Replacing the long-range repulsion in an 11-dot piece of the square lattice by a short-range lower bound

The dots, with one orbital each, lie on a square grid:

             1
 2   3   4   5   6
 7   8   9
    10  11

The 13 nearest-neighbour bonds are 2–3–4–5–6, 7–8–9, 10–11, 1–5, 2–7, 3–8, 4–9, 8–10 and 9–11. The Hamiltonian is H = −t Σ hᵢⱼ + U Σ nᵢ↑nᵢ↓ + Σ Vᵢⱼnᵢnⱼ, where hᵢⱼ = Σσ (c†ᵢσ cⱼσ + h.c.) hops along a bond. Here t = 1 and U = 6, so energies are in units of t. The last sum has each pair of dots once. At r spacings apart, Vᵢⱼ is 1.6/r rounded to 0.01.

E₀ is the lowest energy of this finite extended Hubbard model with three electrons. How much of the repulsion can a short-range model keep, while staying below it as an operator?

Bounds are rounded outwards (lower ones down, upper ones up), and the uniform repulsion W is rounded down. Errors come from the printed numbers.

Up to one-body terms the repulsion is ½Σᵢⱼ Vᵢⱼnᵢnⱼ, with Vᵢᵢ = U. Some of its rows are:
dot 1: 6.00, 0.51, 0.72, 1.13, 1.60, 1.13, 0.44, 0.57, 0.72, 0.44, 0.51
dot 2: 0.51, 6.00, 1.60, 0.80, 0.53, 0.40, 1.60, 1.13, 0.72, 0.72, 0.57
dot 3: 0.72, 1.60, 6.00, 1.60, 0.80, 0.53, 1.13, 1.60, 1.13, 0.80, 0.72
dot 4: 1.13, 0.80, 1.60, 6.00, 1.60, 0.80, 0.72, 1.13, 1.60, 0.72, 0.80
dot 5: 1.60, 0.53, 0.80, 1.60, 6.00, 1.60, 0.51, 0.72, 1.13, 0.57, 0.72
dot 6: 1.13, 0.40, 0.53, 0.80, 1.60, 6.00, 0.39, 0.51, 0.72, 0.44, 0.57

Put xᵢ = nᵢ − ρᵢ, with ρ = (0.22, 0.25, 0.28, 0.2, 0.45, 0.26, 0.25, 0.38, 0.25, 0.24, 0.22) rounded from the density of H's numerical ground state and adjusted so that Σxᵢ = 0; all eigenvalues below are on such neutral vectors. If V − W is positive semidefinite on them, dropping ½x·(V − W)x can only lower the energy. This is Onsager's argument, and it leaves the repulsion W and a one-body potential. The simpler model's ground state, tried in the full H, also gives an upper bound. A uniform on-site W can be as large as V's least eigenvalue, 3.695, whose charge pattern is (−0.002, 0.24, −0.44, 0.40, −0.15, 0.06, −0.22, 0.50, −0.40, −0.22, 0.23). With W = 3.69, the dropped term's mean in H's numerical ground state is spread over V's eigenvectors as follows.

eigenvalue v | ⟨x²⟩ along it | ½(v − 3.69)⟨x²⟩
3.695 | 0.2761 | 0.001
3.991 | 0.3061 | 0.046
4.080 | 0.2567 | 0.050
4.377 | 0.2594 | 0.089
4.550 | 0.2511 | 0.108
4.754 | 0.2485 | 0.132
4.862 | 0.2293 | 0.134
5.733 | 0.1802 | 0.184
6.561 | 0.1455 | 0.209
7.885 | 0.0445 | 0.093

A small semidefinite program then chooses, for each of three ranges, a W that is positive semidefinite on neutral vectors and makes that mean nearly least, and V − W ⪰ 0 is checked exactly after rounding. The longest-ranged W is not shown. The table has each entry where some W isn't 0.

dot or pair | V | W on-site | W up to one bond
1 | 6.00 | 4.86 | 4.47
2 | 6.00 | 3.88 | 5.11
3 | 6.00 | 3.68 | 4.71
4 | 6.00 | 3.30 | 4.62
5 | 6.00 | 3.79 | 4.61
6 | 6.00 | 4.69 | 4.95
7 | 6.00 | 4.27 | 4.42
8 | 6.00 | 3.20 | 4.29
9 | 6.00 | 3.77 | 4.01
10 | 6.00 | 4.30 | 4.71
11 | 6.00 | 3.85 | 5.02
1–5 | 1.60 | 0 | 0.32
2–3 | 1.60 | 0 | 0.59
2–7 | 1.60 | 0 | 0.52
3–4 | 1.60 | 0 | 0.46
3–8 | 1.60 | 0 | 0.29
4–5 | 1.60 | 0 | 0.51
4–9 | 1.60 | 0 | 0.33
5–6 | 1.60 | 0 | 0.46
7–8 | 1.60 | 0 | 0.18
8–9 | 1.60 | 0 | 0.17
8–10 | 1.60 | 0 | 0.26
9–11 | 1.60 | 0 | 0.37
10–11 | 1.60 | 0 | 0.62

Each interacting model's energy is certified by Cholesky factorization in every spin sector, in about 0.04 s. The best determinant found gives −3.763, which is 0.284 above the last row's upper bound. Errors are measured from that bound, as shares of this correlation energy.

W | largest eigenvalue of V − W | dropped term's mean in H's state | Σ⟨nᵢ↑nᵢ↓⟩ in the simpler model | E₀ ≥ | E₀ ≤ | lower bound's error
none (Hartree) | 7.89 | 5.101 | 0.17 | −9.491 | −3.315 | 1917%
uniform on-site | 4.20 | 1.046 | 0.05 | −5.141 | −3.993 | 385%
on-site | 3.79 | 0.789 | 0.06 | −4.893 | −3.977 | 298%
up to one bond | 2.64 | 0.295 | 0.04 | −4.357 | −4.032 | 109%
up to two bonds | 1.30 | 0.092 | 0.04 | −4.142 | −4.045 | 33%
all of V | 0.00 | 0.000 | 0.04 | −4.048 | −4.047 | –

Cutting V off in the fluctuations x, while keeping the one-body potential, isn't safe. Taking U alone or U and the bonds' Vᵢⱼ as W leaves least eigenvalues of −2.31 and −1.88 in V − W, and gives energies of about −2.586 and −3.679, both above E₀.